BC¹⁰⁺ at a bond length of 0.15: a two-sided bound from Temple's inequality, and the terms that raise the lower bound

An electron moves around two fixed nuclei on the z axis: A, of charge 6, at z = −0.075, and B, of charge 5, at z = 0.075. Its distances are a from A and b from B. E is the ground-state energy. In atomic units, without the constant Coulomb energy between A and B,
  H = −∇²/2 + V, with V = −6/a − 5/b.
The task is to bound E from both sides, without a basis set. Proved bounds are rounded outwards at each step, starting from unrounded values. The window and the final percentages come from the printed energies, and a number after “at most” is rounded up.

Use the prolate spheroidal coordinates λ = 20(a + b)/3 and μ = 20(a − b)/3, and let p = λ² − μ², so that λ ≥ 1, −1 ≤ μ ≤ 1 and V = 40μ/(3p) − 440λ/(3p). The lowest state is unique and has no nodes, so it is a function of λ and μ. With Δ = ∇²,
  |∇λ|² = 1600(λ² − 1)/(9p), |∇μ|² = 1600(1 − μ²)/(9p), ∇λ·∇μ = 0, Δλ = 3200λ/(9p), Δμ = −3200μ/(9p).

Let E₁ be the next level among states of this form, or the start of their continuum if there is none. On these states (H − E)(H − E₁) ≥ 0, as no level lies between. For a trial state with mean ⟨H⟩ < E₁ and variance σ² = ⟨H²⟩ − ⟨H⟩², that gives
  ⟨H⟩ − σ²/(E₁ − ⟨H⟩) ≤ E ≤ ⟨H⟩ (Temple's inequality).
E₁ may be replaced by a proved lower bound that is still above ⟨H⟩, but not by a variational estimate, which is too high. So first bound E₁ from below.

Give the nuclei shares κ₁ and κ₂ of the kinetic energy, with κ₁ + κ₂ = 1. The two parts are hydrogen-like, with levels −18/(κ₁n²) and −25/(2κ₂n²) for n ≥ 1. At the best split, these add up to −(6/n₁ + 5/n₂)²/2. By Weyl's inequality, n₁ = n₂ = 1 bounds the lowest level, and n₁ = 2, n₂ = 1 the second. This proves E₁ ≥ −32.

That argument ignores how much the two nuclei's lowest orbitals overlap. The Birman–Schwinger principle uses it. Let T = (k² − ∇²)/2. The eigenvalues of T⁻¹(1/a) are 1/(kn) for n ≥ 1, and the largest belongs to the Sturmian exp(−ka). So in the inner product ⟨f|T|g⟩,
  kT⁻¹(6/a + 5/b) ≤ 11/2 + (6Π₁ + 5Π₂)/2,
where Π₁ and Π₂ project on the two nuclei's Sturmians. Their overlap is O = (1 + w) exp(−w), with w = 0.15k, so the second largest eigenvalue of 6Π₁ + 5Π₂ is Λ = 5.5 − √(0.25 + 30O²). At most one level lies below −k²/2 if 11/2 + Λ/2 ≤ k. Iterate, working from unrounded values and rounding k up:
  k | O | Λ | 11/2 + Λ/2
  8 | 0.6626 | 1.8364 | 6.4182
  6.42 | 0.7494 | 1.3652 | 6.1826
  6.19 | 0.7620 | 1.2963 | 6.1481
  6.15 | 0.7642 | 1.2843 | 6.1422
The condition holds at k = 6.15, which proves E₁ ≥ −19.0.

The better of these is E₁ ≥ −19. Now take ψ = P exp(−S). For any function g,
  H(g exp(−S)) = (Wg + ∇S·∇g − Δg/2) exp(−S), with W = V + ΔS/2 − |∇S|²/2.
The variance is the mean square of Hψ/ψ − ⟨H⟩, the deviation of the local energy. Each round shows how much of it lies in a few regions, but chooses its term by scanning a fixed list of 12 terms for P and 3 for S, with S limited to three terms in all. A constant in a denominator is tried at two values, and the better is used. Terms are ranked by the lower bound that they give. The best term, one of the next four, the one with the lowest ⟨H⟩ and a few drawn at random are shortlisted and optimized more thoroughly, and the best of them is kept. A large variational calculation, which is no part of the proof, is done first to set the regions and the constants, to measure gains and to judge when to stop.
The tables below are only computed. Those of the shortlists use unrounded values, and leave out near-ties with the best. For each state that is kept, P is optimized again after S is rounded, and ⟨H⟩ and σ² are enclosed by quadrature with rigorous error bounds.

Start with S = 0.7λ + 0.1μ and P = 1. The local energy is
  W = −392(λ² − 1)/(9p) − 8(1 − μ²)/(9p) − 200λ/(9p) − 40μ/(9p),
so its mean and variance follow from those of its terms, which are shown rounded:
  term | mean | covariances with the terms so far
  (λ² − 1)/p | 0.7865 | 0.04586
  (1 − μ²)/p | 0.2135 | −0.04586, 0.04586
  λ/p | 0.5505 | −0.04838, 0.04838, 0.1273
  μ/p | −0.0214 | 0.00163, −0.00163, −0.0155, 0.1088
Then ⟨H⟩ ≈ −46.584 and σ² ≤ 54.4. Temple's correction is at most 54.4/27.5 ≤ 1.98, which proves −48.57 ≤ E ≤ −46.58.

Round 1. Of five regions, which may overlap, those with the most variance are:
  region | probability | share of σ² | mean deviation there
  a < 0.08 | 11% | 37% | 1
  b < 0.08 | 9% | 45% | −2
  μ > 0.8 | 7% | 35% | −10
With S = αλ + βμ, some shortlisted terms for P have these values of ∇S·∇g − Δg/2:
  g = μ²: (1600(3μ² − 1) + 3200β(μ − μ³))/(9p)
  g = μ⁶: (4800(7μ⁶ − 5μ⁴) + 9600β(μ⁵ − μ⁷))/(9p)
  g = λ: (1600α(λ² − 1) − 1600λ)/(9p)
With all the parameters optimized again for each shortlisted term:
  term | its coefficient | ⟨H⟩ | σ² | lower bound
  μ² in P | 0.090 | −46.6937 | 2.02 | −46.767
  μ⁶ in P | 0.030 | −46.6483 | 29.4 | −47.713
  μ⁴ in S | −0.046 | −46.6707 | 18.8 | −47.352
  λ in P | no gain (meaning under about 1% of what is left to gain)
Keep μ² in P. Rounded, S = 0.666λ + 0.08μ and P = 1 + 0.09μ².
Then ⟨H⟩ ≈ −46.69385 and σ² ≤ 2.03. Temple's correction is at most 2.03/27.6 ≤ 0.0736, which proves −46.7675 ≤ E ≤ −46.6938.

Round 2. Of five regions, which may overlap, those with the most variance are:
  region | probability | share of σ² | mean deviation there
  a < 0.08 | 11% | 14% | −0.8
  λ > 4.39 | 9% | 35% | 2.8
  μ < −0.8 | 11% | 15% | within ±0.05
With S = αλ + βμ, some shortlisted terms for P have these values of ∇S·∇g − Δg/2:
  g = λμ: (1600αμ(λ² − 1) + 1600βλ(1 − μ²))/(9p)
  g = λ²: (1600(1 − 3λ²) + 3200α(λ³ − λ))/(9p)
  g = 1/(5 + λ − μ): (1600(λ + μ)/(5 + λ − μ)² + 1600α(1 − λ²)/(5 + λ − μ)² + 1600β(1 − μ²)/(5 + λ − μ)² + 1600(μ² − λ²)/(5 + λ − μ)³)/(9p)
  g = 1/(1 + λ): (1600α(1 − λ²)/(1 + λ)² + 1600λ/(1 + λ)² + 1600(1 − λ²)/(1 + λ)³)/(9p)
With all the parameters optimized again for each shortlisted term:
  term | its coefficient | ⟨H⟩ | σ² | lower bound
  λμ in P | no gain
  μ² in S | no gain
  λ² in P | −0.0065 | −46.71936 | 0.617 | −46.7416
  1/(5 + λ − μ) in P | −1.3 | −46.71505 | 0.827 | −46.7449
  1/(1 + λ) in P | −0.17 | −46.72728 | 0.131 | −46.7320
Keep 1/(1 + λ) in P. Rounded, S = 0.698λ + 0.078μ and P = 1 + 0.084μ² − 0.176/(1 + λ).
Then ⟨H⟩ ≈ −46.727400 and σ² ≤ 0.130. Temple's correction is at most 0.130/27.7 ≤ 0.00470, which proves −46.73211 ≤ E ≤ −46.72740.

Round 3. Of five regions, which may overlap, those with the most variance are:
  region | probability | share of σ² | mean deviation there
  a < 0.08 | 11% | 18% | −0.22
  b < 0.08 | 9% | 33% | 0.27
  λ > 4.39 | 8% | 27% | 0.63
With S = αλ + βμ, some shortlisted terms for P have these values of ∇S·∇g − Δg/2:
  g = 1/(5 + λ): (1600α(1 − λ²)/(5 + λ)² + 1600λ/(5 + λ)² + 1600(1 − λ²)/(5 + λ)³)/(9p)
With all the parameters optimized again for each shortlisted term:
  term | its coefficient | ⟨H⟩ | σ² | lower bound
  1/(5 + λ) in P | −0.95 | −46.728287 | 0.0882 | −46.73147
  μ⁶ in P | 0.0010 | −46.727285 | 0.115 | −46.73142
  μ² in S | −0.033 | −46.727354 | 0.105 | −46.73115
  μ³ in S | −0.0022 | −46.727389 | 0.0971 | −46.73089
Keep μ³ in S, although 1/(5 + λ) in P gives a lower ⟨H⟩. Rounded, S = 0.698λ + 0.082μ − 0.0023μ³ and P = 1 + 0.084μ² − 0.176/(1 + λ).
Then ⟨H⟩ ≈ −46.727549 and σ² ≤ 0.0938. Temple's correction is at most 0.0938/27.7 ≤ 0.00339, which proves −46.73094 ≤ E ≤ −46.72754.

Round 4. Of five regions, which may overlap, those with the most variance are:
  region | probability | share of σ² | mean deviation there
  a < 0.08 | 11% | 23% | 0.02
  b < 0.08 | 9% | 18% | within ±0.005
  λ > 4.39 | 8% | 38% | 0.63
With S = αλ + βμ + γμ³, some shortlisted terms for P have these values of ∇S·∇g − Δg/2:
  g = μ⁴: (3200(5μ⁴ − 3μ²) + 6400β(μ³ − μ⁵) + 19200γ(μ⁵ − μ⁷))/(9p)
  g = λ: (1600α(λ² − 1) − 1600λ)/(9p)
  g = 1/(5 + λ): (1600α(1 − λ²)/(5 + λ)² + 1600λ/(5 + λ)² + 1600(1 − λ²)/(5 + λ)³)/(9p)
  g = λ²: (1600(1 − 3λ²) + 3200α(λ³ − λ))/(9p)
  g = λ³: (4800(λ − 2λ³) + 4800α(λ⁴ − λ²))/(9p)
With all the parameters optimized again for each shortlisted term:
  term | its coefficient | ⟨H⟩ | σ² | lower bound
  μ⁴ in P | 0.0020 | −46.727427 | 0.0732 | −46.73007
  λ in P | −0.038 | −46.728269 | 0.0600 | −46.73043
  1/(5 + λ) in P | −0.95 | −46.728415 | 0.0534 | −46.73034
  λ² in P | −0.0023 | −46.728514 | 0.0385 | −46.72990
  λ³ in P | −0.00018 | −46.728408 | 0.0513 | −46.73026
Keep λ² in P. Rounded, S = 0.685λ + 0.082μ − 0.0023μ³ and P = 1 + 0.085μ² − 0.14/(1 + λ) − 0.0023λ².
Then ⟨H⟩ ≈ −46.728477 and σ² ≤ 0.0401. Temple's correction is at most 0.0401/27.7 ≤ 0.00145, which proves −46.72993 ≤ E ≤ −46.72847.

Round 5. Of five regions, which may overlap, those with the most variance are:
  region | probability | share of σ² | mean deviation there
  a < 0.08 | 11% | 39% | 0.08
  b < 0.08 | 9% | 29% | 0.06
  λ > 4.39 | 8% | 22% | −0.16
With S = αλ + βμ + γμ³, some shortlisted terms for P have these values of ∇S·∇g − Δg/2:
  g = μ⁶: (4800(7μ⁶ − 5μ⁴) + 9600β(μ⁵ − μ⁷) + 28800γ(μ⁷ − μ⁹))/(9p)
With all the parameters optimized again for each shortlisted term:
  term | its coefficient | ⟨H⟩ | σ² | lower bound
  1/(5 + λ) in P | no gain
  μ⁶ in P | 0.0012 | −46.728510 | 0.0181 | −46.72916
  λ³ in P | 0.00025 | −46.728684 | 0.0292 | −46.72974
  1/(1 + λ − μ) in P | 0.0014 | −46.728506 | 0.0383 | −46.72989
  μ⁴ in P | 0.0021 | −46.728507 | 0.0156 | −46.72907
Keep μ⁴ in P, although λ³ in P gives a lower ⟨H⟩. Rounded, S = 0.685λ + 0.082μ − 0.0023μ³ and P = 1 + 0.0823μ² − 0.141/(1 + λ) − 0.0023λ² + 0.002μ⁴.
Then ⟨H⟩ ≈ −46.7284892 and σ² ≤ 0.0163. Temple's correction is at most 0.0163/27.7 ≤ 5.89×10⁻⁴, which proves −46.729079 ≤ E ≤ −46.728489.

Round 6. Of five regions, which may overlap, those with the most variance are:
  region | probability | share of σ² | mean deviation there
  a < 0.08 | 11% | 15% | −0.01
  λ > 4.39 | 8% | 53% | −0.16
  μ < −0.8 | 11% | 17% | −0.07
With S = αλ + βμ + γμ³, some shortlisted terms for P have these values of ∇S·∇g − Δg/2:
  g = λμ: (1600αμ(λ² − 1) + 1600βλ(1 − μ²) + 4800γλ(μ² − μ⁴))/(9p)
With all the parameters optimized again for each shortlisted term:
  term | its coefficient | ⟨H⟩ | σ² | lower bound
  μ⁶ in P | no gain
  1/(5 + λ) in P | 0.15 | −46.7284901 | 0.0159 | −46.729064
  λμ in P | no gain
  λ³ in P | 0.00028 | −46.7286926 | 0.00472 | −46.728863
  λ in P | −0.016 | −46.7285363 | 0.0126 | −46.728991
Keep λ³ in P. Rounded, S = 0.675λ + 0.082μ − 0.00235μ³ and P = 1 + 0.083μ² − 0.12/(1 + λ) − 0.00486λ² + 0.00215μ⁴ + 0.00027λ³.
Then ⟨H⟩ ≈ −46.7286983 and σ² ≤ 0.00466. Temple's correction is at most 0.00466/27.7 ≤ 1.69×10⁻⁴, which proves −46.728868 ≤ E ≤ −46.728698.
In one more round, the best term closes less than a fifth of the gap from the last table's best bound to the large calculation's E, so stop here.

The window is 1.7×10⁻⁴ wide, at most 3.7×10⁻⁶ of the binding energy below the continuum at 0. The large variational calculation gives E ≈ −46.728743 and E₁ ≤ −16.1 (computed). So 74% of the window lies below E, and a better bound on E₁ could cut Temple's correction by at most 10%.